Effective mass along ∇y from the ground state's density, in an orthorhombic lattice with space group Pbca

In the infinite continuum, H = −∇² + (∇²√ρ)/√ρ has ground state √ρ, where

ρ = 1 − 0.8 C₁ + 0.4 C₂ − 0.3 C₃
C₁ = cos x cos y cos z
C₂ = sin 2x sin y
C₃ = sin 2y sin z

The coordinates are the phases of the reciprocal basis vectors, in which ∇² = ∂x² + 1.5∂y² + 2∂z². For small k along ∇y the lowest band is φ|k|². Bound φ = m/m*, which is also a mean-field condensate's superfluid fraction at this density.

Bounds and percentage ranges are rounded outwards (lower limits down, upper ones up). Percentages come from the printed numbers.

For periodic u, the state √ρ exp(iκ(y + u)) has energy κ²J, where J = ⟨ρ|∇(y + u)|²⟩ is a mean over the cell. The best u is exact to order κ², so φ = min J/1.5. Subdividing the cell proves 0.16 ≤ ρ ≤ 1.84, so φ ≥ 0.16. By Cauchy–Schwarz, any conserved current also gives a lower bound. A uniform one gives φ ≥ 1/⟨1/ρ⟩ ≥ 0.81, and straight streamlines (Leggett) the mean of each line's harmonic mean, φ ≥ 0.82. At fixed y, ρ averages to 1, so no u(y) improves on φ ≤ 1.

Any u has a residual r = ∇·ρ∇(y + u), and correcting it would lower J by exactly ⟨r (−∇·ρ∇)⁻¹ r⟩. Replacing ρ there by its extremes puts the minimum between J − R/0.16 and J − R/1.84, where R = ⟨r (−∇²)⁻¹ r⟩. These 18 waves are needed, with −∇²f = tf:

wave | t | mean square
f₁ = cos x sin y cos z | 4.5 | 1/8
f₂ = sin 2x cos y | 5.5 | 1/4
f₃ = cos 2y sin z | 8 | 1/4
f₄ = sin x cos z | 3 | 1/4
f₅ = sin 2y | 6 | 1/2
f₆ = sin 2x sin y sin z | 7.5 | 1/8
f₇ = sin x cos 2y cos z | 9 | 1/8
f₈ = cos 2x sin 2y | 10 | 1/4
f₉ = cos x cos y sin 2z | 10.5 | 1/8
f₁₀ = sin 3x cos z | 11 | 1/4
f₁₁ = sin 2y cos 2z | 14 | 1/4
f₁₂ = sin 3x cos 2y cos z | 17 | 1/8
f₁₃ = cos 2x sin 2y cos 2z | 18 | 1/8
f₁₄ = sin 2x sin 3y sin z | 19.5 | 1/8
f₁₅ = cos 4x sin 2y | 22 | 1/4
f₁₆ = cos x cos 3y sin 2z | 22.5 | 1/8
f₁₇ = sin 4y | 24 | 1/2
f₁₈ = sin 4y cos 2z | 32 | 1/4

∇y·∇C₁ = −1.5 f₁, ∇y·∇C₂ = 1.5 f₂ and ∇y·∇C₃ = 3 f₃. So u = 0 has r = 1.2 f₁ + 0.6 f₂ − 0.9 f₃ and R = 1.2²×(1/8)/4.5 + 0.6²×(1/4)/5.5 + 0.9²×(1/4)/8 ≈ 0.08168, giving 0.659 ≤ φ ≤ 0.971, which gains nothing from below. Next vary u in f₁, f₂ and f₃.

−∇·(C₁∇f₁) = (3/8) f₅ + (5/8) f₈ + (7/8) f₁₁ + (9/8) f₁₃
−∇·(C₂∇f₁) = (1/4) f₄ − f₇ + (5/4) f₁₀ − 2 f₁₂
−∇·(C₃∇f₁) = (7/8) f₉ − (19/8) f₁₆
−∇·(C₁∇f₂) = (1/2) f₄ + (5/4) f₇ + (3/2) f₁₀ + (9/4) f₁₂
−∇·(C₂∇f₂) = (3/4) f₅ − (11/4) f₁₅
−∇·(C₃∇f₂) = (5/4) f₆ + (17/4) f₁₄
−∇·(C₁∇f₃) = (7/4) f₉ + (13/4) f₁₆
−∇·(C₂∇f₃) = −(5/2) f₆ + (11/2) f₁₄
−∇·(C₃∇f₃) = 3 f₁₇ − 4 f₁₈

With coefficients c₁, c₂ and c₃, J = 1.5 − 0.3 c₁ − 0.3 c₂ + 0.45 c₃ + 0.5625 c₁² + 1.375 c₂² + 2 c₃². Near its minimum, u = 0.27 f₁ + 0.11 f₂ − 0.11 f₃ has J ≈ 1.4183 and
r = −0.015 f₁ − 0.005 f₂ − 0.02 f₃ + 0.017 f₄ + 0.048 f₅ − 0.06875 f₆ + 0.218 f₇ + 0.135 f₈ − 0.083125 f₉ − 0.003 f₁₀ + 0.189 f₁₁ + 0.414 f₁₂ + 0.243 f₁₃ + 0.38225 f₁₄ + 0.121 f₁₅ − 0.478375 f₁₆ − 0.099 f₁₇ + 0.132 f₁₈.
Then R ≈ 0.00654 (its largest parts being 19% from f₁₆, 19% from f₁₂ and 14% from f₁₄), so 0.918 ≤ φ ≤ 0.944. The best u has the symmetry of ∇y·∇ρ, and all such waves up to a cutoff give:

symmetrized waves in u | J/1.5 ≤ | φ ≥ | φ ≤ | width/(1 − φ) | time
8 with t ≤ 8 | 0.946 | 0.919 | 0.944 | 42% | 0.9 ms
18 with t ≤ 16.5 | 0.945 | 0.924 | 0.943 | 32% | 0.8 ms
41 with t ≤ 25.5 | 0.9407 | 0.9372 | 0.9404 | 5.3% | 1 ms
91 with t ≤ 44.5 | 0.94005 | 0.93909 | 0.93997 | 1.5% | 2 ms
201 with t ≤ 76 | 0.93986 | 0.93968 | 0.93984 | 0.27% | 4 ms
445 with t ≤ 129 | 0.939814 | 0.939796 | 0.939813 | 0.028% | 11 ms

So 1.064041 ≤ m*/m ≤ 1.064061. Second order in ρ − 1 gives 1 − 0.08168/1.5, which is provably too high, by 9.5% to 9.6% of 1 − φ. Along ∇x, φ lies in [0.9490, 0.9491], so that direction is lighter. Along ∇z, φ lies in [0.9543, 0.9544], so that direction is lighter.

Changing the modulation gives:

ρ | second order | certified φ
1 − 0.4 C₁ + 0.2 C₂ − 0.15 C₃ | 0.9864 | [0.9861, 0.9862]
1 + 0.4 C₂ − 0.3 C₃ | 0.9722 | [0.9709, 0.9710]
1 − 0.8 C₁ − 0.3 C₃ | 0.9565 | [0.9533, 0.9534]
1 − 0.8 C₁ + 0.4 C₂ | 0.9624 | [0.9592, 0.9593]